How a Zeeman field on C1 polarizes the rest of acrylamide

Acrylamide, C₃H₅NO, is the planar all-trans zigzag CH₂–CH–C(O)–NH₂, numbered 1 to 4 in that order, with O5 on C3. Its chain bonds lie in the yz plane at ±30° to +y, with the even atoms towards +z, and all its angles are 120°. It has C1–C2 = 1.34, C2–C3 = 1.50, C3–N4 = 1.36, C3–O5 = 1.22, C–H = 1.09 and N–H = 1.01 Å. Ĥ is the Coulomb Hamiltonian of 6 π electrons (32 more are frozen) in 5 orbitals: π₁² π₂² π₃² of Hartree–Fock (RHF) in cc-pVDZ, and the 2 virtual π combinations closest to the STO-3G space. Its rounded integrals define a finite-basis problem, not the continuum one. Energies are in Eh, with totals counted from E(RHF) = −245.842 Eh. The Fock levels are π₁ −0.569 (37% on C3), π₂ −0.407 (61% on N4), π₃ −0.381 (41% on C2), π₄ 0.209 (40% on C1) and π₅ 0.380 (39% on C3). Percentages are uncertified weights of orbitals on atoms and, below, of vectors in excitations i → a of the RHF determinant (only the largest are listed).

ψ is the lowest of 50 ¹A′ states (in Cs), with energy E₀. Let O_b be the π spin S_z on atom b, in Löwdin-orthogonalized projections of the valence STO-3G functions. Adding −εO_a to Ĥ, where a is C1, changes ⟨O_b⟩ by εR_b to first order. Bound R_b, first when b is O5. Bounds are rounded outwards. Widths are taken from the printed bounds; other table entries, intermediate steps and diagnostics use unrounded values.

As an exception, the self-response's ratio to the uncoupled one comes from the printed numbers. Its range is rounded outwards.

R_b = 2⟨f|K⁻¹|g⟩, where K = Ĥ − E₀, and f and g are O_aψ and O_bψ, both triplets. An untimed diagonalization, then verified, supplies ψ and the gap in K ⪰ Δ for each symmetry in which f has a part:
symmetry | states | lowest state | Δ | f consists of | ‖f‖ | ‖g‖ | ⟨f, g⟩
³A′ | 45 | 80% π₃ → π₄ | 0.205 | 59% π₃ → π₄ and 24% π₃ → π₅ | 0.4115 | 0.3543 | −0.008

For any x and y, with residuals r = f − Kx and s = g − Ky, J = ⟨f, y⟩ + ⟨x, s⟩ is off by ⟨r|K⁻¹|s⟩. As ‖2K⁻¹ − 1/Δ‖ ≤ 1/Δ, R_b lies in 2J + (⟨r, s⟩ ± ‖r‖‖s‖)/Δ (Barnsley–Robinson). With x = y = 0 this is (−0.008011 ± 0.4115×0.3543)/0.205 ≈ [−0.76, 0.68]. Taking x = f/ω, with f's mean excitation energy ω = 0.215, and y likewise, gives −0.1345 + (−0.002879 ± 0.08758×0.09740)/0.205 ≈ [−0.191, −0.106]. Later rows make J stationary in larger spaces: the span of O_cψ over all atoms c, or excitations of the determinant. Widths are relative to the uncertified R_b = −0.149.
x and y | dimension | ms | 2J | centre shift | ± | R_b | relative width | R_a
x = y = 0 | 0 | 0.8 | 0 | −0.039 | 0.711 | [−0.76, 0.68] | 966% | [0.00, 1.66]
x ∝ f, y ∝ g | 1 | 0.7 | −0.1345 | −0.014 | 0.0416 | [−0.191, −0.106] | 57% | [1.576, 1.652]
span of all O_cψ | 4 | 0.9 | −0.1442 | −0.0059 | 0.016 | [−0.167, −0.134] | 22% | [1.603, 1.623]
singles | 6 | 1 | −0.125 | −0.054 | 0.351 | [−0.54, 0.18] | 483% | [1.43, 2.38]
up to doubles | 24 | 0.9 | −0.128 | −0.054 | 0.333 | [−0.52, 0.16] | 456% | [1.45, 2.38]
up to triples | 42 | 0.7 | −0.148632 | −0.000098 | 0.000128 | [−0.14886, −0.14860] | 0.17% | [1.608734, 1.608825]

The 4 vectors made from the correlated ψ give an interval 21 times narrower than the 24 excitations of the determinant.

For all atoms, beside the uncertified sum over uncoupled RHF orbitals:
b | bonds from C1 | ⟨f, g⟩ | uncoupled | x ∝ f, y ∝ g | span of all O_cψ | up to triples | first of all the trial spaces to fix the sign
C1 | 0 | 0.1694 | 0.388 | [1.576, 1.652] | [1.603, 1.623] | [1.608734, 1.608825] | x ∝ f, y ∝ g
C2 | 1 | −0.1607 | −0.349 | [−1.58, −1.41] | [−1.501, −1.484] | [−1.489342, −1.489247] | x ∝ f, y ∝ g
C3 | 2 | 0.0017 | −0.007 | [0.002, 0.099] | [0.040, 0.064] | [0.05206, 0.05247] | x ∝ f, y ∝ g
N4 | 3 | −0.0023 | −0.010 | [−0.049, −0.004] | [−0.031, −0.014] | [−0.02312, −0.02293] | x ∝ f, y ∝ g
O5 | 3 | −0.0080 | −0.022 | [−0.191, −0.106] | [−0.167, −0.134] | [−0.14886, −0.14860] | x ∝ f, y ∝ g

The signs provably alternate with the number of bonds. The uncoupled estimate has the wrong sign at C3. By the best bounds on R_a, the self-response is 4.14 to 4.15 times the uncoupled one.